Rydberg blockade on an 18-site patch of the kagome lattice, at detuning Δ = 4

18 atoms sit on a triangular grid of spacing 1 (dots are empty):
 1   .   .   .   2   .
   3   4   5   6   7   8
 .   9   .  10   .   .
  11  12  13  14  15  16
17   .   .   .  18   .
A radius of 1.3 blockades 24 pairs: 1–3, 2–6, 2–7, 3–4, 3–9, 4–5, 4–9, 5–6, 5–10, 6–7, 6–10, 7–8, 9–11, 9–12, 10–13, 10–14, 11–12, 11–17, 12–13, 13–14, 14–15, 14–18, 15–16, 15–18. No such pair may be doubly excited. In units of half the Rabi frequency, H = −Σ σˣᵢ − Δk on the allowed configurations, where k counts excited atoms and Δ = 4. Bound the lowest energy E₀.

Bounds, including those on Hψ/ψ, ⟨k⟩ and the cliques' levels, are rounded outwards (lower ones down, upper ones up). Widths come from the printed bounds.

Keeping the blockade only inside the cliques {1,3}, {2,6,7}, {4,5}, {8}, {9,11,12}, {10,13}, {14,15,18}, {16}, {17} enlarges the space, which can only lower the energy. Each clique is then a superatom whose drive grows as √size, with lowest level −(4 + √(16 + 4×3))/2 > −4.646, −(4 + √(16 + 4×2))/2 > −4.45 and −(4 + √(16 + 4×1))/2 > −4.237, so E₀ ≥ −3×4.646 − 3×4.45 − 3×4.237 = −39.999.

Off-diagonal elements are ≤ 0, so E₀ ≥ min Hψ/ψ for any ψ > 0 (Barta). The N(k) configurations with k excitations leave at most F(k) atoms free to be excited. Take ψ = 2.2ᵏ. Then Hψ/ψ (last column) is lowest for an excited set that leaves the most free:
k | N | such a set | its free atoms | F | −k/2.2 − 4k − 2.2F ≥
0 | 1 | {} | {1…18} | 18 | −39.6
1 | 18 | {1} | {2,4…18} | 16 | −39.66
2 | 129 | {1,8} | {2,4,5,6,9…18} | 14 | −39.71
3 | 476 | {1,2,8} | {4,5,9…18} | 12 | −39.77
4 | 980 | {1,2,8,16} | {4,5,9…14,17,18} | 10 | −39.82
5 | 1147 | {1,2,8,16,17} | {4,5,9,10,12,13,14,18} | 8 | −39.88
6 | 749 | {1,2,8,16,17,18} | {4,5,9,10,12,13} | 6 | −39.93
7 | 258 | {1,2,4,8,10,12,17} | {15,16,18} | 3 | −37.79
8 | 41 | {1,2,4,8,10,12,16,17} | {18} | 1 | −37.84
9 | 2 | {1,2,4,8,10,12,16,17,18} | {} | 0 | −40.1
So this ψ gives E₀ ≥ −40.10. From above, ψ = 8.1ᵏ weights the rows by N×65.61ᵏ, mostly k = 7 (2.2%), k = 8 (23.3%) and k = 9 (74.4%). The unrounded weights give ⟨k⟩ ≥ 8.7198, so E₀ ≤ −(4 + 2/8.1)⟨k⟩ ≤ −37.03.

Now let ψ be any function of k. Barta gives E₀ ≥ −38.71 if every ratio r(k) = ψ(k+1)/ψ(k) has F(k)r(k) ≤ 38.71 − 4k − k/r(k−1). Rounding each down:
  r(0) = 38.71/18 → 2.15
  r(1) = (38.71 − 4 − 1/2.15)/16 → 2.14
  r(2) = (38.71 − 8 − 2/2.14)/14 → 2.126
  r(3) = (38.71 − 12 − 3/2.126)/12 → 2.108
  r(4) = (38.71 − 16 − 4/2.108)/10 → 2.081
  r(5) = (38.71 − 20 − 5/2.081)/8 → 2.038
  r(6) = (38.71 − 24 − 6/2.038)/6 → 1.96
  r(7) = (38.71 − 28 − 7/1.96)/3 → 2.379
  r(8) = (38.71 − 32 − 8/2.379)/1 → 3.347
and finally 38.71 − 36 − 9/3.347 ≈ 0.021 ≥ 0. This is a tridiagonal eigenproblem with squared off-diagonals (k+1)F(k) = 18, 32, 42, 48, 50, 48, 42, 24, 9. Rayleigh's upper bound replaces F(k) by its mean (k+1)N(k+1)/N(k), giving 18, 2²×129/18 ≈ 28.7, 3²×476/129 ≈ 33.2, 4²×980/476 ≈ 32.9, 5²×1147/980 ≈ 29.3, 6²×749/1147 ≈ 23.5, 7²×258/749 ≈ 16.9, 8²×41/258 ≈ 10.2, 9²×2/41 ≈ 3.95.

Or each excited atom brings its own factor:
atoms | neighbours | factor | true occupation ≈
1, 17 | 1: {3} | 3.86 | 0.95
8, 16 | 8: {7} | 4.03 | 0.95
2, 18 | 2: {6,7} | 3.86 | 0.95
3, 11 | 3: {1,4,9} | 0.4 | 0.0002
4, 12 | 4: {3,5,9} | 2.23 | 0.47
5, 13 | 5: {4,6,10} | 2.23 | 0.47
7, 15 | 7: {2,6,8} | 0.22 | 0.0001
6, 14 | 6: {2,5,7,10} | 0.4 | 0.0002
9 | 9: {3,4,11,12} | 2.21 | 0.47
10 | 10: {5,6,13,14} | 2.21 | 0.47
Of the 3801 configurations, none is worse than the first of these three:
  {3,5,7,11,13,15} excited, none free: −24 − 2/0.4 − 2/2.23 − 2/0.22 ≥ −38.988
  {1,5,7,9,13,15,17} excited, none free: −28 − 2/3.86 − 2/2.23 − 2/0.22 − 1/2.21 ≥ −38.959
  {1,4,7,10,12,15,17} excited, none free: −28 − 2/3.86 − 2/2.23 − 2/0.22 − 1/2.21 ≥ −38.959
So E₀ ≥ −38.988, against −40.10 with one factor.

Barta's and Rayleigh's bounds, each optimized separately, with parameters counted after symmetry and widths relative to the 2.1343 that driving provably gains below −36:
  ψ(k), from the two tridiagonal eigenvalues (9 parameters): [−38.7003, −37.0612], 77%
  a factor per excited atom (10 parameters, 0.1 s): [−38.8823, −38.1303], 35%
  × a function of k (18 parameters, 0.2 s): [−38.5177, −38.1303], 18%
  × a factor per free atom (25 parameters, 0.4 s): [−38.1649, −38.1305], 1.6%
  × pair factors at distance 2 in the blockade graph (36 parameters, 0.9 s): [−38.1620, −38.1305], 1.5%
  eigenvector (all 3801 configurations): [−38.1344, −38.1343]

Eigenvectors also give E₀ ≥ −36.0128 at Δ = 3.75 and −40.2694 at 4.25. By concavity in Δ, the ground state's ⟨k⟩ lies between 4(38.1343 − 36.0128) = 8.486 and 4(40.2694 − 38.1343) = 8.5404. So a measurement finds one of the 2 maximum independent sets with probability ≥ ⟨k⟩ − 8 ≥ 0.486 (numerically 0.61).